Sharing out the kinetic energy in H₇⁶⁺ as a piece of the triangular lattice

Nuclei 1–7, each of charge 1, are fixed in the xy plane at (0,3), (1,2), (2,1), (3,0), (4,1), (5,2) and (6,3), with x in units of 0.3 and y in units of 0.3√3. An electron in ℝ³, at distances r₁, …, r₇ from them, has H = −½Δ − 1/r₁ − … − 1/r₇ in atomic units. How well do fragments of fewer than 7 nuclei bound its ground energy E from below?

Bounds are rounded outwards (lower ones down, upper ones up). Gaps, and the percentages of them closed, come from the printed bounds.

The point group C₂v makes the sites within {1,7}, {2,6} and {3,5} equivalent. The distances are
site | to 1 | to 2 | to 3 | to 4 | to 5 | to 6 | to 7
1 | 0 | 0.6 | 1.2 | 1.8 | 1.59 | 1.59 | 1.8
2 | 0.6 | 0 | 0.6 | 1.2 | 1.04 | 1.2 | 1.59
3 | 1.2 | 0.6 | 0 | 0.6 | 0.6 | 1.04 | 1.59
4 | 1.8 | 1.2 | 0.6 | 0 | 0.6 | 1.2 | 1.8

If H is an average of Hamiltonians with charges on fewer sites, E is at least the average of their ground energies, since H's ground state is a trial state for each of these fragments. If each fragment's weight is shared among its images under C₂v, it's enough to match the total charges 2 on {1,7}, 2 on {2,6}, 2 on {3,5} and 1 on {4}. Single atoms do best with charge 7 each and the weights 2/7, 2/7, 2/7 and 1/7, which gives E ≥ −24.5. For more sites, a search with linear programs picks weights, and charges in steps of 0.5. Beyond pairs it skips some sets of sites, favouring the most spread out. Pairs are certified in spheroidal coordinates, larger fragments by Birman–Schwinger.

With nearest-neighbour pairs:
−½Δ − 3.5/r₁ − 3.5/r₂ (sites 0.6 apart) ≥ −13.21, weight 4/7
−½Δ − 3.5/r₃ − 3.5/r₄ (sites 0.6 apart) ≥ −13.21, weight 2/7
−½Δ − 3.5/r₃ − 3.5/r₅ (sites 0.6 apart) ≥ −13.21, weight 1/7
The charges add up: (4/7)(3.5) = 2 on {1,7}; (4/7)(3.5) = 2 on {2,6}; (2/7)(3.5) + (1/7)(7) = 2 on {3,5}; (2/7)(3.5) = 1 on {4}. So E ≥ −(4/7)(13.21) − (2/7)(13.21) − (1/7)(13.21) ≥ −13.21.

With all pairs:
−½Δ − 3.5/r₁ − 3.5/r₅ (sites 1.59 apart) ≥ −8.54, weight 4/7
−½Δ − 3.5/r₂ − 3.5/r₄ (sites 1.2 apart) ≥ −9.55, weight 2/7
−½Δ − 3.5/r₂ − 3.5/r₆ (sites 1.2 apart) ≥ −9.55, weight 1/7
The charges add up: (4/7)(3.5) = 2 on {1,7}; (2/7)(3.5) + (1/7)(7) = 2 on {2,6}; (4/7)(3.5) = 2 on {3,5}; (2/7)(3.5) = 1 on {4}. So E ≥ −(4/7)(8.54) − (2/7)(9.55) − (1/7)(9.55) ≥ −8.98.

With triples:
−½Δ − 2.5/r₁ − 1.5/r₃ − 2/r₅ (sites 1.2, 1.59, 0.6 apart) ≥ −6.42, weight 1/3
−½Δ − 3/r₁ − 2/r₃ − 2.5/r₅ ≥ −8.94, weight 1/12
−½Δ − 2.5/r₁ − 2.5/r₃ − 2.5/r₆ (sites 1.2, 1.59, 1.04 apart) ≥ −8.18, weight 11/60
−½Δ − 2.5/r₁ − 2.5/r₄ − 2.5/r₆ (sites 1.8, 1.59, 1.2 apart) ≥ −7.32, weight 11/60
−½Δ − 2.5/r₂ − 2.5/r₄ − 2.5/r₆ (sites 1.2, 1.2, 1.2 apart) ≥ −8.29, weight 13/60
The charges add up: (1/3)(2.5) + (1/12)(3) + (11/60)(2.5) + (11/60)(2.5) = 2 on {1,7}; (11/60)(2.5) + (11/60)(2.5) + (13/60)(5) = 2 on {2,6}; (1/3)(3.5) + (1/12)(4.5) + (11/60)(2.5) = 2 on {3,5}; (11/60)(2.5) + (13/60)(2.5) = 1 on {4}. So E ≥ −(1/3)(6.42) − (1/12)(8.94) − (11/60)(8.18) − (11/60)(7.32) − (13/60)(8.29) ≥ −7.53.

With quadruples:
−½Δ − 1/r₁ − 2/r₂ − 2.5/r₄ − 2.5/r₆ (sites 0.6, 1.8, 1.59, 1.2, 1.2, 1.2 apart) ≥ −8.43, weight 4/11
−½Δ − 2/r₁ − 1.5/r₃ − 1/r₄ − 1.5/r₅ (sites 1.2, 1.8, 1.59, 0.6, 0.6, 0.6 apart) ≥ −6.48, weight 1/11
−½Δ − 2/r₁ − 1.5/r₃ − 1.5/r₅ − 1/r₆ (sites 1.2, 1.59, 1.59, 0.6, 1.04, 0.6 apart) ≥ −6.22, weight 4/11
−½Δ − 2/r₁ − 1.5/r₃ − 2/r₅ − 2/r₇ (sites 1.2, 1.59, 1.8, 0.6, 1.59, 1.2 apart) ≥ −7.50, weight 2/11
The charges add up: (4/11)(1) + (1/11)(2) + (4/11)(2) + (2/11)(4) = 2 on {1,7}; (4/11)(4.5) + (4/11)(1) = 2 on {2,6}; (1/11)(3) + (4/11)(3) + (2/11)(3.5) = 2 on {3,5}; (4/11)(2.5) + (1/11)(1) = 1 on {4}. So E ≥ −(4/11)(8.43) − (1/11)(6.48) − (4/11)(6.22) − (2/11)(7.50) ≥ −7.28.

All 7 nuclei together, with 12 Sturmian shells each, give −7.0191 ≤ E ≤ −7.0152 in 2.3 s. Gaps are measured from −7.0152.
fragments | site sets tried | lower | gap/(−E) | previous gap closed | added time
atoms | 4 | −24.5 | 249% | – | –
nearest-neighbour pairs | 4 | −13.21 | 88% | 65% | 80 ms
all pairs | 12 | −8.98 | 28% | 68% | 0.2 s
triples | 12 | −7.53 | 7.3% | 74% | 11 s
quadruples | 9 | −7.28 | 3.8% | 49% | 34 s

By weight, the chosen pairs are 1.42 apart, against 1.14 over all 21 pairs. Searching again without one pair and its equivalents takes −8.98 to −9.30 for {1,5}, −9.07 for {2,6} and −9.06 for {2,4}. The pair bound lets each fragment choose its own state, with these uncertified moments:
state | ⟨−½Δ⟩ | ⟨1/r⟩ at 1,7 | ⟨1/r⟩ at 2,6 | ⟨1/r⟩ at 3,5 | ⟨1/r⟩ at 4
{1,5}, charges 3.5, 3.5 | 5.52 | 2.01 | – | 2.01 | –
{2,4}, charges 3.5, 3.5 | 5.35 | – | 2.13 | – | 2.13
{2,6}, charges 3.5, 3.5 | 5.35 | – | 2.13 | – | –
all 7 | 2.2 | 0.831 | 1.35 | 1.77 | 1.35
On average they pay 5.45 of kinetic energy for 14.4 of attraction, where the real state pays 2.2 for 9.2.

The nuclei repel by at least 21.94, so the −13.21 from nearest-neighbour pairs, unlike the atoms' bound, puts this geometry above −0.5, the energy of hydrogen and 6 distant bare nuclei.